Is Seidl's plan optimal for three electrons with a softened Coulomb repulsion?

On a continuous line, the unit cells from x = 0 to 11 have constant densities ρ = A 0.35, B 0.4, C 0.3, D 0.2, E 0.1, F 0.15, G 0.3, H 0.4, J 0.4, K 0.25, L 0.15. Pairs at distance d repel with w = 1/√(d² + 9). V is the least mean repulsion of any plan, a joint distribution of the 3 positions with density ρ.

Bounds on V are rounded outwards (lower ones down, upper ones up), and percentages come from the printed numbers. Numbers after “at least” are rounded down, and those after “within” up, as is the constant κ.

With ∫xρ = 15.8 and ∫x²ρ = 115.300, the mean d² of a pair is at most (115.300 − 249.64/3) ≈ 32.09, which would need a fixed centre of mass. As w is falling and convex in d², V ≥ 0.468.

The running totals of ρ are 0.35, 0.75, 1.05, 1.25, 1.35, 1.5, 1.8, 2.2, 2.6, 2.85, 3. Seidl's plan puts particles where they reach t, t + 1 and t + 2, for t uniform in (0, 1), moving linearly through
t | positions | repulsion, at the unrounded positions
0 | 0, 2.83, 7.5 | 0.546
0.05 | 0.14, 3, 7.63 | 0.547
0.2 | 0.57, 3.75, 8 | 0.546
0.25 | 0.71, 4, 8.13 | 0.546
0.35 | 1, 5, 8.38 | 0.547
0.5 | 1.38, 6, 8.75 | 0.553
0.6 | 1.63, 6.33, 9 | 0.554
0.75 | 2, 6.83, 9.6 | 0.543
0.8 | 2.17, 7, 9.8 | 0.541
0.85 | 2.33, 7.13, 10 | 0.539
1 | 2.83, 7.5, 11 | 0.512
Integrating over t gives V ≤ 0.5440703. The plan would be optimal if w were convex in d, but w is concave below d ≈ 2.12. The tangent at d = 3.82 stays under w down to 0, and using it on that stretch makes w convex and gives V ≥ 0.5413669. The two differ because neighbours come within 2.67.

A plan on cell centres becomes a continuous one, with the same distances, when all particles slide together across their cells. This one gives V ≤ 0.5495:
probability | cells | d | repulsion, rounded
0.05 | ACH | 2, 7, 5 | 0.2774 + 0.1313 + 0.1715 = 0.5802
0.1 | ADH | 3, 7, 4 | 0.2357 + 0.1313 + 0.2000 = 0.5670
0.1 | ADJ | 3, 8, 5 | 0.2357 + 0.1170 + 0.1715 = 0.5242
0.1 | AEJ | 4, 8, 4 | 0.2000 + 0.1170 + 0.2000 = 0.5170
0.15 | BFJ | 4, 7, 3 | 0.2000 + 0.1313 + 0.2357 = 0.5670
0.05 | BGJ | 5, 7, 2 | 0.1715 + 0.1313 + 0.2774 = 0.5802
0.15 | BGK | 5, 8, 3 | 0.1715 + 0.1170 + 0.2357 = 0.5242
0.05 | BHH | 6, 6, 0 | 0.1491 + 0.1491 + 0.3333 = 0.6315
0.1 | CGK | 4, 7, 3 | 0.2000 + 0.1313 + 0.2357 = 0.5670
0.15 | CHL | 5, 8, 3 | 0.1715 + 0.1170 + 0.2357 = 0.5242

For a lower bound, take any plan and round each coordinate up or down at random, independently and without bias, to a mesh of spacing h. That adds a variance of h²/6 on average, so if w″ ≤ κ the repulsion rises by at most κh²/6 for each pair, or κh²/2 in all. Here w″ peaks at d² = 13.5, and κ = 0.0075 suffices. Whatever the plan, each cell's weight goes equally to its ends, giving node occupations m. So for any potential u on the nodes, the rounded plan costs at least the mesh bound, Σmu + min(repulsion − Σu), minimized over all their configurations. For h = 1, with an optimal u rounded:
x = 0, 1, 2, 3, 4, 5, 6, 7, 8, 9, 10, 11: m = 0.175, 0.375, 0.35, 0.25, 0.15, 0.125, 0.225, 0.35, 0.4, 0.325, 0.2, 0.075; u = 0.0058, 0.0558, 0.0986, 0.1413, 0.1341, 0.1341, 0.1413, 0.1545, 0.1558, 0.1059, 0.05, 0
Rounded down, Σmu is 0.32125 and the minimum is 0.22114, with particles at 2, 7 and 10.

Finer meshes, with upper bounds from sliding plans across cells of side h (the best of which stands for V in gap/V), give
h | nodes | mesh bound | κh²/2, rounded up | V ≥ | V ≤ | gap/V | time
1 | 12 | 0.5423 | 0.0038 | 0.5385 | 0.5495 | 2.0% | 0.01 s
1/2 | 23 | 0.54392 | 0.00094 | 0.54298 | 0.54509 | 0.39% | 0.01 s
1/4 | 45 | 0.54394 | 0.00024 | 0.54370 | 0.54430 | 0.11% | 0.03 s
1/8 | 89 | 0.543966 | 0.000059 | 0.543907 | 0.544090 | 0.034% | 0.1 s
1/16 | 177 | 0.543998 | 0.000015 | 0.543983 | 0.544014 | 0.0057% | 0.7 s
1/32 | 353 | 0.5439988 | 0.0000037 | 0.5439951 | 0.5440029 | 0.0014% | 6 s

In the finest mesh plan, particles come as close as 0.031, and the centre of mass has variance 1.1, against 1.1 in Seidl's. A particle's mean distance to its nearest neighbour, by its cell, is (uncertified)
cell | A | B | C | D | E | F | G | H | J | K | L
Seidl's plan | 3.20 | 4.57 | 4.45 | 3.07 | 3.51 | 3.06 | 2.73 | 3.79 | 3.29 | 2.75 | 3.19
mesh plan | 3.20 | 4.62 | 4.39 | 3.07 | 3.54 | 3.12 | 2.81 | 3.41 | 3.45 | 2.83 | 3.25

The best of these bounds are 0.5439951 ≤ V ≤ 0.5440029, so Seidl's plan is too high by at least 0.012%. Changing the range in w = 1/√(d² + s), and taking the better of the mesh h = 1/16 and the bounds from Seidl's plan:
s | V ≥ | V ≤ | Seidl's plan | which is
1 | 0.6666 | 0.6667 | 0.6667 | optimal, as the tangent at d = 1.28 leaves w unchanged at all its distances
4 | 0.6094 | 0.6095 | 0.6095 | optimal, as the tangent at d = 2.55 leaves w unchanged at all its distances
25 | 0.42781 | 0.42784 | 0.43062 | too high by at least 0.64%
81 | 0.2869 | 0.2870 | 0.2900 | too high by at least 1.0%